Choosing moments to bound the energy of a 10-site piece of the triangular lattice in the Hubbard model

The sites, with one orbital each, lie on a triangular grid:

   1   2
 3   4   5   6
       7   8   9
            10

The 17 nearest-neighbour bonds are 1–2, 3–4–5–6, 7–8–9–10, 1–3, 1–4, 2–4, 2–5, 4–7, 5–7, 5–8, 6–8, 6–9 and 8–10. The Hamiltonian is H = −t Σ hᵢⱼ + U Σ nᵢ↑nᵢ↓, where hᵢⱼ = Σσ (c†ᵢσ cⱼσ + h.c.) hops along a bond. Here t = −1 and U = 6, so energies are in units of |t|.

E₀ is the lowest energy of this finite lattice model with eight electrons. Which of 10 families of constraints raise a lower bound on it most cheaply?

Bounds are rounded outwards (lower ones down, upper ones up), and in the table of candidates, shares between 1.5% and 2% are rounded down. Unless stated otherwise, gaps and percentages come from the printed numbers.

The one-electron levels are −2 (twice), −1.562, −1 (twice), 0, 0.268, 1, 2.562 and 3.732, so eight free electrons leave an open shell, with two in the two orbitals at −1, at a total of −13.12. With the interaction, the best determinant found, with Sᶻ = 2, gives E₀ ≤ −6.982, and a Lanczos vector of spin 1 over 44,100 determinants gives E₀ ≤ −8.051. Their difference, 1.069, serves as the correlation energy.

A ground state makes the matrix ⟨A†B⟩ positive semidefinite for A, B in any list of operators, and has ⟨A†(Σnᵢ − 8)⟩ = 0, so the least ⟨H⟩ under these conditions is a lower bound. The first list has 1, cᵢσ, nᵢ, nᵢ↑nᵢ↓, cᵢ↑cᵢ↓, the spins Sᵢ and their adjoints. Averaging over spin rotations and the symmetry (1↔9, 2↔6, 3↔10, 4↔8) leaves 183 unknown moments, and the bound is −13.123. No state has the optimal moments found. They make site 5 empty, single and double with probabilities p₀ = 0.000, p₁ = 1.000 and p₂ = 0.000, for which Cauchy–Schwarz limits √(⟨h₂₅⟩² + ⟨h₄₅⟩² + ⟨h₅₆⟩² + ⟨h₅₇⟩² + ⟨h₅₈⟩²) to √(8p₁)(√p₀ + √p₂) = 0.00, yet they have √(0.922² + 0.611² + 0.922² + 0.593² + 0.611²) = 1.67.

At site 1 the equations of motion are
  [c₁↑, H] = c₂↑ + c₃↑ + c₄↑ + 6n₁↓c₁↑,
  [n₁↓c₁↑, H] = 6n₁↓c₁↑ + (n₁↓c₂↑ − S⁻₁c₂↓ + c†₂↓c₁↑c₁↓) + (n₁↓c₃↑ − S⁻₁c₃↓ + c†₃↓c₁↑c₁↓) + (n₁↓c₄↑ − S⁻₁c₄↓ + c†₄↓c₁↑c₁↓).
They suggest some of these 10 candidates, each taken together with adjoints, spin-rotated images and i ↔ j:
- Hubbard operators: nᵢ↓cᵢ↑ on the 10 sites
- bond hops: c†ᵢσ cⱼσ′ on the 17 bonds
- spin-dressed electrons: Sᶻᵢcⱼ↑ + S⁻ᵢcⱼ↓ on the 17 bonds
- pair-dressed holes: c†ⱼ↓cᵢ↑cᵢ↓ on the 17 bonds
- spin-3/2 operators: S⁺ᵢcⱼ↓ on the 17 bonds
- distant pair dressings: c†ₖ↓cᵢ↑cᵢ↓ on the 16 pairs i, k two bonds apart
- distant hops: c†ᵢσ cₖσ′ on the 16 pairs i, k two bonds apart
- two-site density matrices: ρ ⪰ 0 on the 17 bonds
- three-site density matrices: ρ ⪰ 0 on the 31 connected triples
- stationarity conditions: ⟨[H, A†B]⟩ = 0, true of any eigenstate, for A and B of the form cᵢ↑ or nᵢ↓cᵢ↑

Each round tries every candidate left. The table gives the share of the remaining gap that it closes, and in brackets the moments that it adds. Of those that close at least 2% and a third of the round's largest share, the best per added moment is kept. A row ends when its family is kept. We stop after six rounds. Figures for sets whose bounds aren't printed use unrounded values.

candidate | round 1 | round 2 | round 3 | round 4 | round 5 | round 6
Hubbard operators | 61% (71)
bond hops | 58% (454) | 12% (436) | 1% (376) | 1.7% (280) | 1% (280) | 1% (280)
spin-dressed electrons | 0% (421) | 58% (506)
pair-dressed holes | 20% (390) | 5% (508) | 7% (847) | 9% (656)
spin-3/2 operators | 0% (346) | 0% (328) | 1% (169) | 0.4% (169) | 0.1% (169) | 0.1% (169)
distant pair dressings | 5% (353) | 3% (465) | 2% (841) | 4% (772) | 5% (1108) | 6% (1093)
distant hops | 1% (426) | 0% (410) | 0.4% (354) | 0.4% (341) | 0.1% (341) | 0.2% (334)
two-site density matrices | 18% (27) | 14% (0) | 0.4% (0) | 0% (0) | 0% (0) | 0% (0)
three-site density matrices | 57% (1130) | 31% (1078) | 12% (887)
stationarity conditions | 0% (88) | 4% (66) | 0.4% (66) | 1.8% (39) | 2% (39)

round | added | moments | largest block | seconds for the kept set | E₀ ≥ | gap/correlation energy
1 | Hubbard operators | 254 | 12 | 0.08 | −10.024 | 185%
2 | spin-dressed electrons | 760 | 30 | 0.6 | −8.876 | 77%
3 | three-site density matrices | 1647 | 30 | 3.3 | −8.778 | 68%
4 | pair-dressed holes | 2303 | 48 | 6.5 | −8.710 | 62%
5 | stationarity conditions | 2342 | 48 | 7.4 | −8.694 | 60%
6 | distant pair dressings | 3435 | 64 | 18 | −8.656 | 57%

The spin-dressed electrons work together with the Hubbard operators: they raise the bound by under 0.001 in round 1, but by 1.148 in round 2. Once the Hubbard operators are in, the gain from bond hops falls from 2.937 to 0.232. Leaving one family out of the final set multiplies its gap by 1.87 (Hubbard operators), 1.90 (spin-dressed electrons), 1.15 (three-site density matrices), 1.13 (pair-dressed holes), 1.03 (stationarity conditions) and 1.06 (distant pair dressings).

Here are some uncertified moments of the optima found, beside the symmetry-averaged trial state's. Spin correlations are left out where the energy needn't fix them yet.

moment | round 1 | round 2 | round 6 | trial state
⟨n₁⟩ | 0.763 | 0.796 | 0.790 | 0.780
⟨n₂⟩ | 0.847 | 0.778 | 0.771 | 0.789
⟨n₃⟩ | 0.817 | 0.804 | 0.814 | 0.787
⟨n₄⟩ | 0.807 | 0.817 | 0.819 | 0.829
⟨n₅⟩ | 0.766 | 0.810 | 0.808 | 0.820
⟨n₁↑n₁↓⟩ | 0.005 | 0.026 | 0.026 | 0.025
⟨n₂↑n₂↓⟩ | 0.023 | 0.025 | 0.026 | 0.027
⟨n₃↑n₃↓⟩ | 0.015 | 0.017 | 0.018 | 0.016
⟨n₄↑n₄↓⟩ | 0.014 | 0.046 | 0.051 | 0.063
⟨n₅↑n₅↓⟩ | 0.015 | 0.047 | 0.046 | 0.054
⟨h₁₂⟩ | −0.770 | −0.788 | −0.785 | −0.711
⟨h₁₃⟩ | −0.859 | −0.726 | −0.667 | −0.573
⟨h₁₄⟩ | −0.451 | −0.451 | −0.456 | −0.503
⟨h₂₄⟩ | −0.493 | −0.443 | −0.459 | −0.436
⟨h₂₅⟩ | −0.726 | −0.751 | −0.732 | −0.700
⟨S₁·S₂⟩ | – | −0.179 | −0.163 | −0.150
⟨S₁·S₃⟩ | – | −0.141 | −0.100 | 0.005
⟨S₁·S₄⟩ | – | 0.013 | 0.030 | 0.004
⟨S₂·S₄⟩ | – | −0.009 | −0.019 | 0.006

The mean occupations per one-electron orbital, each rounded on its own, are:

level | round 1 | round 2 | round 6 | trial state
−2.000 | 1.618 | 1.713 | 1.688 | 1.667
−1.562 | 1.547 | 1.601 | 1.595 | 1.542
−1.000 | 1.071 | 1.024 | 1.035 | 0.986
0.000 | 0.695 | 0.363 | 0.355 | 0.405
0.268 | 0.372 | 0.249 | 0.254 | 0.351
1.000 | 0.003 | 0.153 | 0.180 | 0.188
2.562 | 0.002 | 0.088 | 0.095 | 0.118
3.732 | 0.002 | 0.074 | 0.076 | 0.089

With the multipliers checked in interval arithmetic, the families kept give −8.656 ≤ E₀ ≤ −8.051. For other values of U, here is the bracket with the first list and Hubbard operators, and the share of it that one more family closes.

U | −8 | −2 | 1 | 2 | 4 | 8 | 16
E₀ ≤ | −36.306 | −17.486 | −11.724 | −10.575 | −8.973 | −7.512 | −6.642
E₀ ≥ | −37.665 | −18.104 | −12.101 | −11.335 | −10.431 | −9.788 | −9.380
bond hops | 6% | 10% | 9% | 9% | 10% | 11% | 8%
spin-dressed electrons | 14% | 24% | 50% | 50% | 54% | 61% | 66%
pair-dressed holes | 24% | 15% | 8% | 5% | 5% | 4% | 2%
spin-3/2 operators | 0% | 0% | 0% | 0% | 0% | 0% | 0%
distant pair dressings | 3% | 7% | 7% | 3% | 3% | 2% | 1%
distant hops | 0% | 0% | 0% | 0% | 0% | 0% | 0%
two-site density matrices | 3% | <0.1% | 0.4% | 1% | 7% | 20% | 32%
three-site density matrices | 34% | 16% | 10% | 13% | 22% | 37% | 50%
stationarity conditions | 1% | 1% | 0.2% | 1% | 4% | 4% | 2%